Diamagnetism and the Landau bound combined

(a) A particle in the plane has H = Π² + V, where Π = p − A and ħ = 2m = 1. The field curl A is B = 2r² + 6, and V = r²/2 − 1/(2r). Enclose its lowest energy E₀ over all angular momenta.
(b) As in (a), with V = r²/2 − 1/r.
(c) As in (a), with V = r²/2 − 2/r.

Bounds are rounded outwards (lower ones down, upper ones up). Gaps and percentages come from the rounded numbers as printed.

(a) As [Π₁, Π₂] = iB, Π² − B is a square. By the diamagnetic inequality also Π² ≥ div W − W² for any radial field W, with div W = W′ + W/r. Mixing them in shares θ and 1 − θ gives H ≥ U = V + θB + (1 − θ)(div W − W²).

θ = 0 with W = r/2 + 1/2 has
  U = r²/2 − 1/(2r) + (−r²/4 − r/2 + 3/4 + 1/(2r)) = r²/4 − r/2 + 3/4
  U − 1/2 = r²/4 − r/2 + 1/4 = (1/4)(r − 1)² ≥ 0
so E₀ ≥ 1/2 = 0.5.

θ = 3/4 with W = r + 2 has
  U = r²/2 − 1/(2r) + (3/4)(2r² + 6) + (1/4)(−r² − 4r − 2 + 2/r) = 7r²/4 − r + 4
  U − 27/7 = 7r²/4 − r + 1/7 = (7/4)(r − 2/7)² ≥ 0
so E₀ ≥ 27/7 > 3.857.

Upper bound. Take A azimuthal, of size r³/2 + 3r. Radial states see the potential r⁶/4 + 3r⁴ + 19r²/2 − 1/(2r). The state ψ = e^(−a²r²/2) has ⟨rⁿ⁺²⟩/⟨rⁿ⟩ = (n + 2)/(2a²) and ⟨r⟩ = √π/(2a), and kinetic energy a². So ⟨H⟩ = a² + 3/(2a⁶) + 6/a⁴ + 19/(2a²) − √π·a/2, which has a minimum near a = 2.01, and a = 2 gives E₀ ≤ 4 + 3/128 + 3/8 + 19/8 − √π = 867/128 − √π < 5.001.

So 3.857 ≤ E₀ ≤ 5.001, a gap of 17% of ⟨Π²⟩ (6.70). Numerically (uncertified) E₀ ≈ 4.9735. On the same scale the lower bounds 0.500 and 3.857 miss it by 67% and 17%, and the upper by 0.41%.

(b) θ = 0 with W = r/3 + 1 has
  U = r²/2 − 1/r + (−r²/9 − 2r/3 − 1/3 + 1/r) = 7r²/18 − 2r/3 − 1/3
  U + 2/3 = 7r²/18 − 2r/3 + 1/3 = (1/3)(r − 1)² + r²/18 ≥ 0
so E₀ ≥ −2/3 > −0.67.

θ = 1/2 with W = r/2 + 2 has
  U = r²/2 − 1/r + (1/2)(2r² + 6) + (1/2)(−r²/4 − 2r − 3 + 2/r) = 11r²/8 − r + 3/2
  U − 29/22 = 11r²/8 − r + 2/11 = (11/8)(r − 4/11)² ≥ 0
so E₀ ≥ 29/22 > 1.31.

Upper bound. Take A azimuthal, of size r³/2 + 3r. Radial states see the potential r⁶/4 + 3r⁴ + 19r²/2 − 1/r. The state ψ = e^(−a²r²/2) has ⟨rⁿ⁺²⟩/⟨rⁿ⟩ = (n + 2)/(2a²) and ⟨r⟩ = √π/(2a), and kinetic energy a². So ⟨H⟩ = a² + 3/(2a⁶) + 6/a⁴ + 19/(2a²) − √π·a, which has a minimum near a = 2.14, and a = 2 gives E₀ ≤ 4 + 3/128 + 3/8 + 19/8 − 2√π = 867/128 − 2√π < 3.23.

So 1.31 ≤ E₀ ≤ 3.23, a gap of 27% of ⟨Π²⟩ (7.04). Numerically (uncertified) E₀ ≈ 3.021. On the same scale the lower bounds −0.67 and 1.31 miss it by 52% and 24%, and the upper by 3.0%.

(c) θ = 0 with W = 2 has
  U = r²/2 − 2/r + (2/r − 4) = r²/2 − 4
  U + 4 = r²/2 ≥ 0
so E₀ ≥ −4.

θ = 1/4 with W = 8/3 has
  U = r²/2 − 2/r + (1/4)(2r² + 6) + (3/4)(8/(3r) − 64/9) = r² − 23/6
  U + 23/6 = r² ≥ 0
so E₀ ≥ −23/6 > −3.84.

Upper bound. Take A azimuthal, of size r³/2 + 3r. Radial states see the potential r⁶/4 + 3r⁴ + 19r²/2 − 2/r. The state ψ = e^(−ar) has ⟨rⁿ⁺¹⟩/⟨rⁿ⟩ = (n + 2)/(2a), and kinetic energy a². So ⟨H⟩ = a² + 315/(16a⁶) + 45/(2a⁴) + 57/(4a²) − 4a, which has a minimum near a = 2.87, and a = 3 gives E₀ ≤ 9 + 35/1296 + 5/18 + 19/12 − 12 = −1441/1296 < −1.11.

So −3.84 ≤ E₀ ≤ −1.11, a gap of 31% of ⟨Π²⟩ (8.79). Numerically (uncertified) E₀ ≈ −1.647. On the same scale the lower bounds −4.00 and −3.84 miss it by 27% and 25%, and the upper by 6.1%.